Ground-state conditions on ⟨XX + YY⟩ for the spin-1/2 XY model in a field on a modulated body-centred cubic lattice, J = (0.5, 1, 0.3), h = 2.5

Spins 1/2 with Pauli matrices X, Y, Z sit on an infinite body-centred cubic lattice with a periodic pattern of couplings. Its 3D cell has four sites (A1 to A4), and A2(0,1,0) is A2 shifted by (0,1,0) cells. Each cell's 16 bonds form three symmetry classes:
class 1, J₁ = 0.5: A1–A2, A1–A3, A2–A4, A3–A4 (making squares)
class 2, J₂ = 1: A1–A2(0,1,0), A1–A3(1,1,1), A2–A4(1,1,1), A3–A4(0,1,0) (making squares)
class 3, J₃ = 0.3: A1–A2(−1,0,0), A1–A2(0,1,1), A1–A3(0,0,1), A1–A3(0,1,1), A2–A4(1,0,0), A2–A4(1,1,0), A3–A4(0,0,−1), A3–A4(1,1,0) (making sheets)
H = Σ J (XᵢXⱼ + YᵢYⱼ) − h Σ Zᵢ counts each bond once, with h = 2.5. Bound t₂, the mean of ⟨XX + YY⟩ over the class-2 bonds, from both sides, for every periodic state that has the least energy per site, e.

Bounds and ranges are rounded outwards (lower ends down, upper ends up), and a tiny safety margin can shift even round values. Widths and percentages come from the printed numbers.

Let t₁, t₂, t₃ be the means of ⟨XX + YY⟩ over each class and m that of ⟨Z⟩ over the sites. Then e = 0.5 t₁ + t₂ + 0.6 t₃ − 2.5 m. Averaged over spin rotations about z, a bond has ⟨XX⟩ = ⟨YY⟩ = t/2. A ground state is stationary, ⟨[H, O]⟩ = 0 for any local O. It is also stable, ⟨P†[H, P]⟩ ≥ 0, as no local operator P can lower its energy (Bratteli–Kishimoto–Robinson). Both conditions are linear in the state, so they survive averaging over symmetries.

Call A1 site 0 and its neighbours A2, A3, A2(0,1,0), A3(1,1,1), A2(−1,0,0), A3(0,0,1), A2(0,1,1), A3(0,1,1) sites 1 to 8. Then
  [H, X₀]/2i = −2.5 Y₀ − 0.5 Z₀Y₁ − 0.5 Z₀Y₂ − Z₀Y₃ − Z₀Y₄ − 0.3 Z₀Y₅ − 0.3 Z₀Y₆ − 0.3 Z₀Y₇ − 0.3 Z₀Y₈
  [H, Y₀]/2i = 2.5 X₀ + 0.5 Z₀X₁ + 0.5 Z₀X₂ + Z₀X₃ + Z₀X₄ + 0.3 Z₀X₅ + 0.3 Z₀X₆ + 0.3 Z₀X₇ + 0.3 Z₀X₈
For P = aX₀ + ibY₀, stability reads a²(2.5 m − 0.5 t₁ − t₂ − 0.6 t₃) + 2ab(−2.5) + b²(2.5 m − 0.5 t₁ − t₂ − 0.6 t₃) ≥ 0 for all real a and b. In particular a = ±b gives 5m − t₁ − 2t₂ − 1.2 t₃ − 5 ≥ 0 and 5m − t₁ − 2t₂ − 1.2 t₃ + 5 ≥ 0.

Any state bounds e from above. These repeat a unit along the given cell vectors, perhaps with commuting or disjoint gates on top, so that interval arithmetic can evaluate them on the infinite lattice.
optimized unit | repeated by | e ≤
four unentangled spins | (1,0,0) (0,1,0) (0,0,1) | −2.8440
four spins with 16 commuting gates exp(−iθSᶻSᶻ), one a bond, in local axes | (1,0,0) (0,1,0) (0,0,1) | −2.8863
one 16-site cluster | (1,2,2) (1,2,0) (1,0,0) | −2.8820
one 16-site cluster joined by four 4-site gates | (1,2,1) (1,1,2) (1,0,−1) | −2.8877

The matrix ⟨P†Q⟩ over any list of operators is positive semidefinite in every state. A ground state averaged over symmetries keeps its energy, so entries can be equated under translations and 8 point operations, and many vanish or coincide by spin symmetries and time reversal. Optimizing over the remaining entries, or moments, is a semidefinite program, whose dual certificate is verified in interval arithmetic. The list is centred on A1, with 1 included, and reach is the sum of an operator's sites' distances from the centre, in bonds. This positivity uses X, Y, Z to reach 2 (105); H's own bond strings to reach 1 (16); other Pauli strings on bonds to reach 1 (56). Stability uses X, Y, Z to reach 1 (27); bond strings to reach 1 (72). The equations come from those short products O of two listed operators whose commutator needs no new moment. Each row minimizes and maximizes t₂, and also e where no trial energy is assumed.
row | constraints | moments | equations | t₂ | width, of the possible 4 | e | seconds for t₂
1 | positivity, and e at most the unentangled state's | 487 | 0 | −1.127 to −0.434 | 17% | ≥ −2.9875 | 0.5
2 | positivity, and e at most the best trial state's | 487 | 0 | −1.086 to −0.506 | 15% | ≥ −2.9875 | 0.5
3 | positivity and stationarity, with no trial state | 487 | 8 | −1.415 to 1.415 | 71% | −2.9874 to 2.9874 | 0.3
4 | row 3, and stability for P on one site | 487 | 8 | −1.288 to 0.001 | 32% | −2.9874 to −2.4999 | 0.5
5 | row 3, and stability for sums of one-site operators | 487 | 8 | −1.126 to 0.001 | 28% | −2.9874 to −2.4999 | 0.5
6 | row 5, with bond strings in those sums | 1298 | 48 | −1.097 to 0.001 | 27% | −2.9874 to −2.4999 | 3
7 | row 6 without stationarity | 1298 | 0 | −1.097 to 0.001 | 27% | −2.9875 to −2.4999 | 3
8 | row 6, and e at most the best trial state's | 1298 | 48 | −1.044 to −0.507 | 13% | ≥ −2.9874 | 3
9 | row 8 with longer lists | 3094 | 59 | −1.002 to −0.554 | 11% | ≥ −2.9472 | 30

Row 9 takes X, Y, Z to reach 3 (273); H's own bond strings to reach 3 (128) for positivity. The trial energy alone (row 2) leaves a window of 0.58, stability and stationarity alone (row 6) leave 1.098, and together (row 8) they leave 0.537. With no wavefunction at all, the conditions prove e ≤ −2.4999, which is weaker than even the unentangled state.

The rows' certificates aren't printed. Row 9 gives the best lower bound on e, and a trial state the best upper one. So −2.9472 ≤ e ≤ −2.8877, which is 0.0437 to 0.1032 below the unentangled state's −2.8440. Diagonalizing 16 sites with periods (1,2,1) (1,0,1) (1,0,−1) gives an uncertified −2.9559, which the lower bound rules out for the infinite lattice.
The result is −1.002 ≤ t₂ ≤ −0.554, from row 9. The unentangled state has −0.646, and the best trial state has −0.746. Row 8 also bounds other symmetry-averaged means:
mean | proved range
t₁ | −0.969 to −0.464
t₃ | −0.882 to −0.437
m | 0.401 to 0.736
XX on A1–A4 (2 steps apart) | 0.139 to 0.543
XX on A1–A4(0,1,0) (2 steps apart) | 0.227 to 0.515
XX on A1–A2(0,0,1) (3 steps apart) | −0.532 to −0.101

At other fields, row 6 needs no trial state to give:
h | t₂ | e | width of e's range, relative to its lower end
1 | −1.413 to 0.103 | −2.4289 to −0.9999 | 59%
1.5 | −1.368 to −0.022 | −2.5613 to −1.4999 | 41%
2 | −1.253 to 0.001 | −2.7477 to −1.9999 | 27%
3 | −0.909 to 0.001 | −3.2780 to −2.9999 | 8.5%
3.5 | −0.702 to 0.001 | −3.6229 to −3.4999 | 3.4%
4.5 | −0.001 to 0.001 | −4.5001 to −4.4998 | 0.0067%